Delsarte–Yudin bounds for 34 particles on a circle with the flat-topped repulsion exp(−(r/0.8)⁴)

N = 34 classical particles lie on the unit circle in ℝ², and r is the chord between two. The energy E sums exp(−(r/0.8)⁴) over all 561 pairs, and E₀ is its minimum. Particles may coincide.

Bounds are rounded outwards (lower ones down, upper ones up). Gaps and the slack on the trial come from the printed bounds, and shares of the slack are rounded so that they add up.

Write exp(−(r/0.8)⁴) as f(t), with t = x·y = 1 − r²/2. For a pair at the angle θ put P_k(t) = cos kθ. By the addition theorem, each structure factor S_k = 1 + (1/17) Σ_pairs P_k(t) is a sum of squares. For h = Σ c_k P_k,
E = 578 c₀ − 17 h(1) + Σ_pairs (f − h) + 17 Σ_(k≥1) c_k S_k,
so E₀ ≥ 578 c₀ − 17 h(1) if h ≤ f and c₁, c₂, … ≥ 0. Numerically f = 0.238 + 0.422 P₁ + 0.288 P₂ + 0.134 P₃ + 0.0168 P₄ − 0.0381 P₅ − 0.0420 P₆ − 0.0230 P₇ + … The negative P₅ term rules out h = f.

Linear programs find h, and interval arithmetic proves h ≤ f. The dual optimum (uncertified) gives a particle w partners at each contact point t, and its first negative S_k shows the least degree worth trying next.
degree | t (w) with w ≥ 0.01 | f(t) | lower bound | next S_k ≤ −0.002 (k ≤ 34) | seconds
1 | −0.03 (33) | 3×10⁻⁵ | 0.01 | S₂ = −32 | 0.04
2 | −1 (11.2), 0.469 (21.8) | <10⁻¹², 0.064 | 23.5 | S₃ = −32 | 0.03
3 | −0.742 (15.8), 0.532 (13.8), 1 (3.4) | <10⁻¹², 0.118, 1 | 85.1 | S₄ = −20 | 0.03
4 | −1 (5.3), −0.54 (11.1), 0.463 (11.7), 1 (4.9) | <10⁻¹², 9×10⁻¹¹, 0.06, 1 | 95.666 | S₇ = −5.2 | 0.03
7 | −0.986 (5.8), −0.52 (10.7), 0.469 (11.6), 1 (4.9) | <10⁻¹², 2×10⁻¹⁰, 0.064, 1 | 95.801 | S₈ = −4.7 | 0.04
9 | −0.996 (5.6), −0.529 (10.2), −0.279 (1), 0.489 (11.3), 1 (4.8) | <10⁻¹², 1×10⁻¹⁰, 1×10⁻⁷, 0.078, 1 | 96.065 | S₁₀ = −2.1 | 0.04
12 | −1 (5.7), −0.5 (11.3), 0.5 (11.3), 1 (4.7) | <10⁻¹², 3×10⁻¹⁰, 0.087, 1 | 96.102 | – | 0.07

The best of 300 descents puts the particles on 6 sites, to within r = 0.02: 4 sites holding 6 and 2 sites holding 5. Pairs of sites lie at t = −1.000 (×2), −0.998 (×1), −0.534 (×2), −0.509 (×2), −0.455 (×2), 0.483 (×3), 0.508 (×2), 0.536 (×1). Its S_k start 0.043, 0.020, 0.00025, 0.046, 0.56, 33, 0.10. Its verified energy gives 96.102 ≤ E₀ ≤ 96.589. Random positions average 133.35, so the correlation energy (the amount that the upper bound saves) is 36.76. Relative to the correlation energy, the gap is 263% at degree 1, 199% at 2, 31% at 3, 2.5% at 4, 2.1% at 7, 1.4% at 9 and 1.3% at 12.

A short certificate is exactly
h = 0.19556 + 0.3546 P₁ + 0.2541 P₂ + 0.134 P₃ + 0.0417 P₄ + 0.0077 P₇ + 0.0085 P₈ + 0.0037 P₉,
with h ≤ f proved on 20 subintervals. It has h(1) = 0.99986 against f(1) = 1, so E₀ ≥ 96.036. Its slack on the trial is 0.553. From unrounded values, the S_k supply 71.1% of that, including S₁ (46.9%), S₂ (15.8%), S₄ (5.9%) and S₇ (2.4%). The table shares out the rest, assigning the trial's pairs to the nearest local minimum of f − h.
t | P₁, P₂, P₃, P₄, P₇, P₈, P₉ | f | h | pairs | share of slack
−0.993 | −0.993, 0.972, −0.938, 0.89, −0.676, 0.584, −0.484 | <10⁻¹² | −0.00010 | 96 | 2.3%
−0.52 | −0.52, −0.459, 0.998, −0.578, −0.634, −0.331, 0.978 | 2×10⁻¹⁰ | −0.00003 | 192 | 1.9%
−0.287 | −0.287, −0.835, 0.766, 0.395, 0.893, −0.687, −0.498 | 9×10⁻⁸ | −0.00007 | 0 | 0%
0.489 | 0.489, −0.522, −0.999, −0.456, 0.421, −0.585, −0.994 | 0.07808 | 0.07808 | 193 | 22.7%
1 | 1, 1, 1, 1, 1, 1, 1 | 1.00000 | 0.99986 | 80 | 2.0%

The same h gives E₀ ≥ 0.09778N² − 0.49993N for every N.
N | lower | trial's sites × occupancy | upper
32 | 84.128 | 2×6 + 4×5 | 84.694
33 | 89.984 | 3×6 + 3×5 | 90.602
34 | 96.036 | 4×6 + 2×5 | 96.589
35 | 102.28 | 1×7 + 3×6 + 2×5 | 103.41
36 | 108.725 | 1×7 + 4×6 + 1×5 | 109.559

Must particles come close? If all pairs have r ≥ r₀, h ≤ f is only needed there, and degree 34 gives E ≥ 96.246 for r₀ = 0.02 and E ≥ 96.989 for r₀ = 0.05. The last exceeds the upper bound, so every ground state has a pair with r < 0.05.